A particle in a polyiamond of 44 triangles

·· ·· ·· ·· ·· ·· ▲A ·· ·· ·· ··
▼B ▲C ▼D ▲E ▼F ▲G ▼H ▲I ▼J ▲K ··
▲L ▼M ▲N ▼O ▲P ▼Q ▲R ▼S ▲T ▼U ▲V
▼W ▲X ▼Y ▲Z ▼a ▲b ▼c ▲d ▼e ▲f ▼g
▲h ▼i ▲j ▼k ▲l ▼m ▲n ▼o ·· ▼p ··
·· ·· ▼q ·· ▼r ·· ·· ·· ·· ·· ··

These equilateral triangles of side 1 are joined along their common edges. Bound the lowest eigenvalue λ₁ of the continuum −∇² with hard walls. How much must be known about the higher levels?

Bounds are rounded outwards (lower ones down, upper ones up), and the tabulated levels μ are rounded down and Ritz values up. Gaps come from the printed bounds.

The area is 11√3, so Faber–Krahn gives λ₁ ≥ 0.9535. Along the three lattice directions, chord lengths ℓ are at most (6, 5, 5) in Z; (6, 5, 4) in N, P, Q, R, S, Y, a, b and c; (5, 5, 4) in G, H, I, k and l. Each chord costs at least π²/ℓ², |∇ψ|² is 2/3 of the three squared derivatives' sum, and no triangle, listed or not, has a smaller Σ1/ℓ² than the first, so λ₁ ≥ (2π²/3)(1/36 + 1/25 + 1/25) ≥ 0.7091.

Crouzeix–Raviart functions are linear on each triangle and match only at edge midpoints. Their lowest level μ obeys μu = 16u − 4s, where s sums u over the other edges of an edge's two triangles. By Collatz–Wielandt, the largest s/u for any positive u on the 55 inner edges bounds μ from below:

edge | u | s | s/u ≤
AH | 26 | 50 + 44 = 94 | 3.616
BC | 15 | 22 + 32 = 54 | 3.600
CD | 22 | 15 + 32 + 33 = 80 | 3.637
CM | 32 | 15 + 22 + 28 + 55 = 120 | 3.750
DE | 33 | 22 + 37 + 62 = 121 | 3.667
EF | 37 | 33 + 62 + 43 = 138 | 3.730
EO | 62 | 33 + 37 + 74 + 88 = 232 | 3.742
FG | 43 | 37 + 50 + 74 = 161 | 3.745
GH | 50 | 26 + 43 + 74 + 44 = 187 | 3.740
GQ | 74 | 43 + 50 + 94 + 90 = 277 | 3.744
HI | 44 | 26 + 50 + 31 + 58 = 165 | 3.750
IJ | 31 | 44 + 58 + 14 = 116 | 3.742
IS | 58 | 44 + 31 + 80 + 62 = 217 | 3.742
JK | 14 | 31 + 20 = 51 | 3.643
KU | 20 | 14 + 41 + 19 = 74 | 3.700
LM | 28 | 32 + 16 + 55 = 103 | 3.679
LW | 16 | 28 + 31 = 59 | 3.688
MN | 55 | 32 + 28 + 74 + 72 = 206 | 3.746
NO | 74 | 62 + 55 + 72 + 88 = 277 | 3.744
NY | 72 | 55 + 74 + 60 + 81 = 270 | 3.750
OP | 88 | 62 + 74 + 94 + 99 = 329 | 3.739
PQ | 94 | 74 + 88 + 99 + 90 = 351 | 3.735
Pa | 99 | 88 + 94 + 94 + 95 = 371 | 3.748
QR | 90 | 74 + 94 + 80 + 88 = 336 | 3.734
RS | 80 | 58 + 90 + 88 + 62 = 298 | 3.725
Rc | 88 | 90 + 80 + 88 + 72 = 330 | 3.750
ST | 62 | 58 + 80 + 41 + 52 = 231 | 3.726
TU | 41 | 20 + 62 + 52 + 19 = 153 | 3.732
Te | 52 | 62 + 41 + 54 + 37 = 194 | 3.731
UV | 19 | 20 + 41 + 10 = 71 | 3.737
Vg | 10 | 19 + 17 = 36 | 3.600
WX | 31 | 16 + 60 + 40 = 116 | 3.742
XY | 60 | 72 + 31 + 40 + 81 = 224 | 3.734
Xi | 40 | 31 + 60 + 21 + 37 = 149 | 3.725
YZ | 81 | 72 + 60 + 94 + 76 = 302 | 3.729
Za | 94 | 99 + 81 + 76 + 95 = 351 | 3.735
Zk | 76 | 81 + 94 + 52 + 57 = 284 | 3.737
ab | 95 | 99 + 94 + 88 + 74 = 355 | 3.737
bc | 88 | 88 + 95 + 74 + 72 = 329 | 3.739
bm | 74 | 95 + 88 + 54 + 40 = 277 | 3.744
cd | 72 | 88 + 88 + 54 + 40 = 270 | 3.750
de | 54 | 52 + 72 + 40 + 37 = 201 | 3.723
do | 40 | 72 + 54 + 22 = 148 | 3.700
ef | 37 | 52 + 54 + 17 + 15 = 138 | 3.730
fg | 17 | 10 + 37 + 15 = 62 | 3.648
fp | 15 | 37 + 17 = 54 | 3.600
hi | 21 | 40 + 37 = 77 | 3.667
ij | 37 | 40 + 21 + 52 + 24 = 137 | 3.703
jk | 52 | 76 + 37 + 24 + 57 = 194 | 3.731
jq | 24 | 37 + 52 = 89 | 3.709
kl | 57 | 76 + 52 + 54 + 30 = 212 | 3.720
lm | 54 | 74 + 57 + 30 + 40 = 201 | 3.723
lr | 30 | 57 + 54 = 111 | 3.700
mn | 40 | 74 + 54 + 22 = 150 | 3.750
no | 22 | 40 + 40 = 80 | 3.637

So μ ≥ 16 − 4×15/4 = 1, from CM, HI, NY, Rc, cd and mn. Liu's bound 1/λ₁ ≤ 1/μ + (0.1893h)² allows for what such functions miss on triangles of side h. With h = 1 it gives λ₁ ≥ 0.9654. From above, take a continuous piecewise linear ψ with these values on the lattice with h = 1/2, where dots lie on the wall:

                             ·
                           ·   ·
 ·   ·   ·   ·   ·   ·   ·   3   ·   ·   ·
   ·   2   4   6   7   8   8   7   5   3   ·
     ·   5   9  12  14  14  13  10   7   4   ·
   ·   5  10  14  17  18  17  15  11   7   3   ·
 ·   3   8  13  17  19  19  17  13   9   5   2   ·
   ·   5  10  14  17  18  16  13   8   5   2   ·
     ·   6  10  13  14  13  11   6   ·   1   ·
   ·   2   5   7   8   8   6   4   ·   ·   ·
 ·   ·   ·   2   ·   3   ·   ·   ·       ·
           ·   ·   ·   ·
             ·       ·

With Σψ² = 7300 and Σψψ′ = 20238 over neighbouring pairs, λ₁ ≤ 32(21900 − 20238)/(21900 + 20238) ≤ 1.263. On finer meshes, the same two methods give:

h | edges | μ | lower | upper | gap/upper | time
1/2 | 242 | 1.1426 | 1.131 | 1.254 | 9.8% | 10 ms
1/4 | 1012 | 1.1722 | 1.169 | 1.213 | 3.6% | 20 ms
1/8 | 4136 | 1.183 | 1.182 | 1.199 | 1.4% | 90 ms
1/16 | 16720 | 1.1875 | 1.1873 | 1.1934 | 0.51% | 0.8 s (also bounding λ₂ to λ₅)

The finest mesh also proves λ₂ ≥ ρ = 2.34. For a normalized trial state u of energy Λ < ρ and a field σ with div σ = −Λu, let η² = ∫|σ − ∇u|². Lehmann–Goerisch gives 1/λ₁ ≤ 1/Λ + ρη²/(Λ²(ρ − Λ)).

degree | triangles | η² | lower | upper Λ | gap/upper | time
2 | 176 | 0.011 | 1.176 | 1.199 | 1.9% | 10 ms
4 | 176 | 0.0026 | 1.1867 | 1.1920 | 0.44% | 30 ms
2 | 328, graded | 0.00152 | 1.1885 | 1.19168 | 0.27% | 20 ms
4 | 480, graded | 1.24×10⁻⁵ | 1.190305 | 1.190331 | 0.0022% | 60 ms

Keep degree 4 without grading, whose lowest Ritz values are 1.1920, 2.353, 3.567 and 4.049. With n states, ρ must bound level n + 1 and exceed the n-th of these.

n | source of ρ | ρ | λ₁ ≥ | gap/1.1920
1 | two equal discs (Krahn–Szegő) | 1.90 | 1.1850 | 0.59%
1 | h = 1/2 | 2.20 | 1.1863 | 0.48%
1 | h = 1/4 | 2.30 | 1.1866 | 0.45%
1 | h = 1/16 | 2.34 | 1.1867 | 0.44%
2 | h = 1/16 | 3.55 | 1.1880 | 0.34%
4 | h = 1/16 | 5.09 | 1.1885 | 0.29%